Hydrogen in a hard sphere with a rhombic field

In atomic units and without spin, H = ½p² − 1/r + 0.006(x² − y²) in the continuum ball r < 6, with ψ = 0 at its wall. Enclose E, the lowest level with L_z ≡ 1 mod 2, even parity in y and odd parity in z. Levels are counted within that sector.

Bounds are rounded outwards (lower ones and floors down, upper ones up). Gaps come from the printed numbers.

Split off U = 0.006(x² − y²), which is at least −0.216 in the ball. The rest separates, and local energies bound its first levels:
level | orbital (m) | at least | with U = −0.216
1 | 3d (1) | 0.1803 | −0.0357
2 | 5g (1) | 0.6875 | 0.4715
3 | 5g (3) | 0.6875 | 0.4715
4 | 4d (1) | 0.8020 | 0.5860
5 | 7i (1) | 1.3092 | 1.0932

Try f = r²(6 − r)Y(2, 1), where Y(ℓ, m) are normalized spherical harmonics with Condon–Shortley signs, taken real and going as cos mφ.
  (x² − y²)Y(2, 1) = r²[(2/7)Y(2, 1) + (√42/21)Y(4, 3) − (√6/21)Y(4, 1)], and ⟨r²⟩ = 1008/55.
With ⟨½p²⟩ = 1/2 and ⟨1/r⟩ = 1/4, ⟨H⟩ ≈ 0.5 − 0.25 + 0.031418, so E ≤ 0.2815, and the variance is 0.1283. Temple's bound E ≥ ⟨H⟩ − variance/(ρ − ⟨H⟩) needs a floor ρ under level 2 but above ⟨H⟩, and 0.4715 is one.

To raise it, replace U by sU − 0.216(1 − s), so that every level rises with s. A floor ρ for one level then stays valid at larger s. There, each negative root of (H − ρ)v = μ(H − ρ)²v in a basis gives a floor ρ + 1/μ for one of the levels below (Lehmann). With 168 polynomials, and each s chosen beforehand from their Ritz values:
s | floor used | new floors, from level 1 | seconds, given the matrices
1 | 1.0932 for level 5 | 0.2028, 0.6719, 0.7250, 0.8278 | 0.08
With ρ = 0.6719 as the floor for level 2, the single function f gives about 0.28142 − 0.1283/0.3905, so E ≥ −0.05. Four orthogonal functions, each normalized, do better:
function | row of H | row of H² | coefficient
r²(6 − r)Y(2, 1) | 0.28142, 0.25262, 0.03613, 0 | 0.207543, 0.632618, 0.048747, 0.031031 | 100
r²(6 − r)(r − 21/5)Y(2, 1) | 0.25262, 1.06092, 0.02241, 0.02770 | 0.632618, 2.549754, 0.072917, 0.127594 | −23
r⁴(6 − r)Y(4, 3) | 0.03613, 0.02241, 0.86667, 0.52063 | 0.048747, 0.072917, 1.451271, 3.261238 | −10
r⁴(6 − r)(r − 33/7)Y(4, 3) | 0, 0.02770, 0.52063, 2.23737 | 0.031031, 0.127594, 3.261238, 11.653720 | 3
That mixture has ⟨H⟩ ≈ 2223.16621/10638 ≈ 0.20898, ⟨H²⟩ ≈ 505.601814/10638 ≈ 0.047528 and variance 0.00386, so 0.2006 ≤ E ≤ 0.2090.

Lehmann's lower bound is Temple's for the best mixture. Here it and Ritz's upper bound use polynomials in r, x, y and z that vanish at the wall, and Δ ≈ 0.469 is the distance to level 2.
degree | functions | Lehmann from 0.4715 | Lehmann from 0.6719 | Ritz | gap/Δ | seconds, given the matrices
3 | 1 | −0.40 | −0.05 | 0.29 | 0.72 | 0.003
4 | 2 | 0.193 | 0.2002 | 0.2068 | 0.014 | 0.003
5 | 5 | 0.2013 | 0.20271 | 0.20350 | 0.0017 | 0.003
6 | 8 | 0.20270 | 0.202835 | 0.202911 | 1.6e-4 | 0.003
7 | 14 | 0.202872 | 0.2028877 | 0.2028931 | 1.2e-5 | 0.006
9 | 30 | 0.202890648 | 0.202890680 | 0.202890704 | 5.1e-8 | 0.005

The best function has ⟨x² − y²⟩ ≈ 3.41 (f has 5.24), and its largest weights are 0.9962 on Y(2, 1), 0.0034 on Y(4, 3), 3.4e-4 on Y(4, 1), 5.3e-6 on Y(6, 5) and 2.5e-7 on Y(6, 1) (uncertified).

Scaling the applied field:
factor | steps in s | level 2's floor before | after | lower | upper
0.1 | 0 | 0.6659 | 0.6659 | 0.182782 | 0.182783
0.3 | 1 | 0.6227 | 0.6834 | 0.187539 | 0.187540
0.7 | 2 | 0.5363 | 0.6352 | 0.196558 | 0.196559
1 | 1 | 0.4715 | 0.6719 | 0.202890 | 0.202891
1.3 | 1 | 0.4067 | 0.6662 | 0.208852 | 0.208853